The best shape of cluster for the Kondo–Hubbard model on the simple cubic lattice at n = 2/3

Spin-½ electrons move on an infinite three-dimensional lattice. Each site i also has a localized spin ½, labelled i′. The bond vectors, in the lattice basis, are (1,0,0), (0,1,0), (0,0,1). Each site has six bonds.

  H = −Σ_bonds t T_ij + Σ_sites [U d_i + J_K S_i·S_i′],

with T_ij = Σ_σ (c†_iσ c_jσ + h.c.), n_i = n_i↑ + n_i↓, d_i = n_i↑ n_i↓ and S_i the spin at i. Here t = 1, U = 10 and J_K = 1. There are n = 2/3 electrons per site, and e is the ground-state energy per site.

Which of these clusters of five sites gives the highest lower bound on e? Sites are named by position, so 100 is the site at (1,0,0).
  (a) 000 001 002 011 111
  (b) 000 001 010 101 110
  (c) 001 010 011 012 021
  (d) 000 001 010 011 100

Bounds are rounded outwards (lower ones down, upper ones up). Gaps come from the printed numbers.

Averaging a ground state over the lattice's symmetries keeps its energy and gives equivalent terms equal means. So if a cluster operator h has the same total coefficient, for each type of term, as one cell of H − μ Σ n_i, then e − (2/3)μ = ⟨h⟩, which is at least the lowest level λ of h over all sectors of particle number and Sᶻ. Each bound has its own best μ, and a cluster's means refer to a mixture of the lowest states of h with the right density. A cell has three bonds, so with the sites numbered as listed, equal weights are:
cluster | bonds | shape | weight of a bond | of a site
(a) | 12 23 24 45 | tree | 3/4 | 1/5
(b) | 12 13 24 35 | path | 3/4 | 1/5
(c) | 13 23 34 35 | star | 3/4 | 1/5
(d) | 12 13 15 24 34 | 4-ring, one dangling site | 3/5 | 1/5

Upper bounds come from trial states. Uncorrelated sites, filled at random so as to minimize just the on-site terms, have energy −0.5. A Fermi sea among frozen local spins (a net spin of 0.04 per site) gives e ≤ −1.0992. Separate rods holding 1/2 of the bonds, in matrix-product states of bond dimension 120, give e ≤ −1.1076. A gap is the distance from a lower bound to −1.1076, relative to the energy −0.5 + 1.1076 = 0.6076 gained over the uncorrelated sites.

Each bound is at its best μ. N lists the particle numbers in one optimal mixture, with uncertified probabilities.
cluster | equal weights | optimized weights | gap | N | seconds
(a) | −2.8416 | −2.5669 | 240% | 3 (0.67), 4 (0.33) | 7
(b) | −2.9124 | −2.7804 | 275% | 3 (0.67), 4 (0.33) | 2
(c) | −2.6113 | −2.2605 | 190% | 2 (0.33), 4 (0.67) | 2
(d) | −2.5069 | −2.3846 | 210% | 3 (0.67), 4 (0.33) | 2

Cluster (c) is best after optimization, while with equal weights (d) is best. More bonds do not settle it: (d) has 5, against 4 in (c). Reweighting helps (c) most, by 0.3508.

The weights of (b), at μ = −0.45, round to
  h = −2.09(T_12 + T_13)/2 − 0.91(T_24 + T_35)/2 + 0.48 S_1·S_1′ + 0.46(S_2·S_2′ + S_3·S_3′)/2 + 0.06(S_4·S_4′ + S_5·S_5′)/2 + 3.64 d_1 + 5.19(d_2 + d_3)/2 + 1.17(d_4 + d_5)/2 + 0.24 n_1 + 0.22(n_2 + n_3)/2 − 0.01(n_4 + n_5)/2.
With 0, 1, 2, … electrons the lowest levels are about 0.00, −1.56, −2.25, −2.480, −2.482, −2.16, −1.45, −0.37, 2.18, 5.75, 10.90. The proved minimum gives e ≥ −2.4818 − 0.45 × 2/3 = −2.7818. A separate certificate, not shown, has less rounded coefficients, and its own minimum over all particle numbers gives −2.7804.

The weights of (d), at μ = 1.07, round to
  h = −1.59(T_12 + T_13)/2 − 0.43 T_15 − 0.98(T_24 + T_34)/2 + 0.5 S_1·S_1′ + 0.32(S_2·S_2′ + S_3·S_3′)/2 + 0.14 S_4·S_4′ + 0.04 S_5·S_5′ + 3.72 d_1 + 4.16(d_2 + d_3)/2 + 1.72 d_4 + 0.4 d_5 − 0.18 n_1 − 0.6(n_2 + n_3)/2 − 0.22 n_4 − 0.07 n_5.
The levels are about 0.00, −1.77, −2.85, −3.098, −3.099, −3.04, −2.53, −1.06, 0.70, 3.40, 7.86. The proved minimum gives e ≥ −3.0989 + 1.07 × 2/3 ≥ −2.3856. A separate certificate with less rounded coefficients gives −2.3846.

For (c), at μ = 0.49, h is the sum over rows of the coefficient times the average of the operators.
operators | equal share | mean at equal shares (uncertified) | optimized coefficient, rounded
S_i·S_i′, total 1:
  S_1·S_1′, S_2·S_2′, S_4·S_4′, S_5·S_5′ | 4/5 | −0.34 | 0.04
  S_3·S_3′ | 1/5 | −0.02 | 0.96
d_i, total 10:
  d_1, d_2, d_4, d_5 | 4/5 | 0.02 | 3.55
  d_3 | 1/5 | 0.12 | 6.45
n_i, total −0.49:
  n_1, n_2, n_4, n_5 | 4/5 | 0.63 | −0.32
  n_3 | 1/5 | 0.80 | −0.17
The terms that leave no choice add −3(T_13 + T_23 + T_34 + T_35)/4.
The levels are about 0.00, −2.04, −2.590, −2.587, −2.586, −2.49, −1.73, −0.97, −0.20, 1.68, 9.02. The proved minimum gives e ≥ −2.5897 + 0.49 × 2/3 ≥ −2.2631. A separate certificate with less rounded coefficients gives −2.2605. Equal weights let ⟨S_3·S_3′⟩ exceed ⟨S_1·S_1′⟩ by 0.32, and the optimum brings both to about −0.14.

The gap 1.1529 of (c) splits among the terms of H by the difference of their uncertified means:
term | coefficient per site | mean in the bound | in the best trial state | part of the gap
T_ij | −3 | 0.8159 | 0.2544 | 1.685
S_i·S_i′ | 1 | −0.1397 | −0.4037 | −0.264
d_i | 10 | 0.0327 | 0.0059 | −0.268

Two shapes can share H, each adding its own λ. Pairing (c) with (d) gains nothing at this precision. No other pair was tried.

Result: −2.2605 ≤ e ≤ −1.1076, a gap of 190%. The lower bound comes from the separate certificate for cluster (c). The best mean-field energy found, −1.0992, is too high by 0.0084 to 1.1613.

With J_K and U set to zero, the optimized bounds become (a) −3.2010, (b) −3.4642, (c) −2.8285 and (d) −2.9216, so the lead is unchanged.